23 particles with the Yukawa repulsion exp(−2r)/r in a periodic 2D cell

23 identical classical particles lie in a periodic cell of area 23, which is a 1 : √3 rectangle. They and their images interact by v(r) = exp(−2r)/r. Enclose e₀, the least value of the energy per particle e.

Bounds, including those on the frustration, are rounded outwards (lower ones down, upper ones up). Gaps come from the printed bounds.

The edges are 3.644, 6.312, and the wave exp(2πik·x) with indices (n₁ n₂) has k² = q/39.837, where q = 3n₁² + n₂². Take Ewald's split v = s + w with s = ∫ exp(−τr²) exp(−1/τ) dτ/√(πτ) over τ > π, and let a hat denote the Fourier transform. Then e = b + ½ Σ s(r) + ½ Σ m ŵ(k). The first sum is over a particle's partners and images, averaged over particles, and the second over k ≠ 0, with m = |Σ exp(2πik·x)|²/529. The constant is b = [ŵ(0) − w(0)]/2 = 0.36505. Both sums are nonnegative, so e₀ ≥ 0.3650.

A Bravais lattice fits if its reciprocal basis has integer indices with determinant ±23. The best found are:
basis | q | first three r (partners) | ½ Σ s | ½ Σ m ŵ | e, at most
(1 6) (4 1) | 39, 49 | 0.989 (2), 1.109 (2), 1.143 (2) | 0.0168611 | 0.0146394 | 0.39656
(2 −5) (3 4) | 37, 43 | 0.964 (2), 1.039 (2), 1.381 (2) | 0.01993 | 0.01714 | 0.40212
(3 −2) (1 7) | 31, 52 | 0.882 (2), 1.143 (2), 1.354 (2) | 0.0272 | 0.0229 | 0.4152
(3 1) (2 −7) | 28, 61 | 0.838 (2), 1.237 (2), 1.297 (2) | 0.0353 | 0.0291 | 0.4295
None of 304 numerical descents beats the first.

Following Delsarte and Yudin, move a function g(x) = Σ g_k cos(2πk·x)/23 from the first sum to the second. Both stay nonnegative if g lies below s summed over images and g_k ≥ −ŵ(k), and the bound rises by [g₀ − g(0)]/2. Linear programs find g, and Taylor bounds on boxes prove the inequality. Gaps are relative to the 0.0315 between b and the upper bound. Unused waves have g_k = 0, so their ½ Σ m ŵ is dropped, which is listed for the best trial on the same scale. The relaxed (dual) optimum can give an unused wave an impossible m ≤ −0.002, and the first with k² < 5.5 is named.
q up to | waves | lower bound | gap | dropped | violated | seconds
13 | 26 | 0.3695 | 86% | 46% | m(0 4) = −0.24 | 0.2
25 | 42 | 0.3772 | 61% | 46% | m(3 0) = −0.19 | 0.3
43 | 78 | 0.3833 | 42% | 18% | m(2 7) = −0.065 | 0.4
84 | 160 | 0.39400 | 8.1% | under 0.1% | m(3 8) = −0.010 | 0.4
133 | 246 | 0.39435 | 7.0% | under 0.1% | m(1 12) = −0.0070 | 0.9
199 | 368 | 0.39437 | 7.0% | under 0.1% | m(2 14) = −0.19 | 1.0
So 0.39437 ≤ e₀ ≤ 0.39656.

Some waves of the best certificate, with m averaged over those related by symmetry (uncertified; 0 means zero within the solvers' tolerance):
indices | number | q | k | ŵ | ŵ + g_k | m, relaxed | m, trial
(0 1) | 2 | 1 | 0.158 | 1.05 | 1.06 | 0 | 0
(1 0) | 2 | 3 | 0.274 | 0.695 | 0.703 | 0 | 0
(0 2) | 2 | 4 | 0.317 | 0.579 | 0.583 | 0 | 0
(1 5) | 4 | 28 | 0.838 | 0.0274 | 0.0108 | 0 | 0
(2 4) | 4 | 28 | 0.838 | 0.0274 | 0.0103 | 0 | 0
(3 1) | 4 | 28 | 0.838 | 0.0274 | 0.00893 | 0 | 0
(3 2) | 4 | 31 | 0.882 | 0.0200 | 0.00431 | 0 | 0
(0 6) | 2 | 36 | 0.951 | 0.0119 | 0.0016 | 0 | 0
(3 3) | 4 | 36 | 0.951 | 0.0119 | 0.00038 | 0 | 0
(2 5) | 4 | 37 | 0.964 | 0.0108 | 0 | 0.080 | 0
(1 6) | 4 | 39 | 0.989 | 0.00883 | 0 | 0.079 | 0.50
(3 4) | 4 | 43 | 1.039 | 0.00594 | 0 | 0.20 | 0
(2 6) | 4 | 48 | 1.098 | 0.00365 | 0 | 0.63 | 0
(4 0) | 2 | 48 | 1.098 | 0.00365 | 0 | 0.64 | 0
(0 7) | 2 | 49 | 1.109 | 0.00332 | 0 | 0.14 | 0
(4 1) | 4 | 49 | 1.109 | 0.00332 | 0 | 0.091 | 0.50
(1 7) | 4 | 52 | 1.143 | 0.00249 | 0.00014 | 0 | 0
(3 5) | 4 | 52 | 1.143 | 0.00249 | 0.00052 | 0 | 0.50
(4 2) | 4 | 52 | 1.143 | 0.00249 | 0 | 0.045 | 0
(4 3) | 4 | 57 | 1.196 | 0.00155 | 0.00034 | 0 | 0
Over all waves, and from unrounded values, the trial's ½ Σ (ŵ + g_k) m is 24% of the gap, with 24% from (3 5), and its pairs' s − g is the rest.

The infinite triangular crystal has e = 0.393543. This cell provably frustrates it, by between 0.00082 and 0.0031 per particle.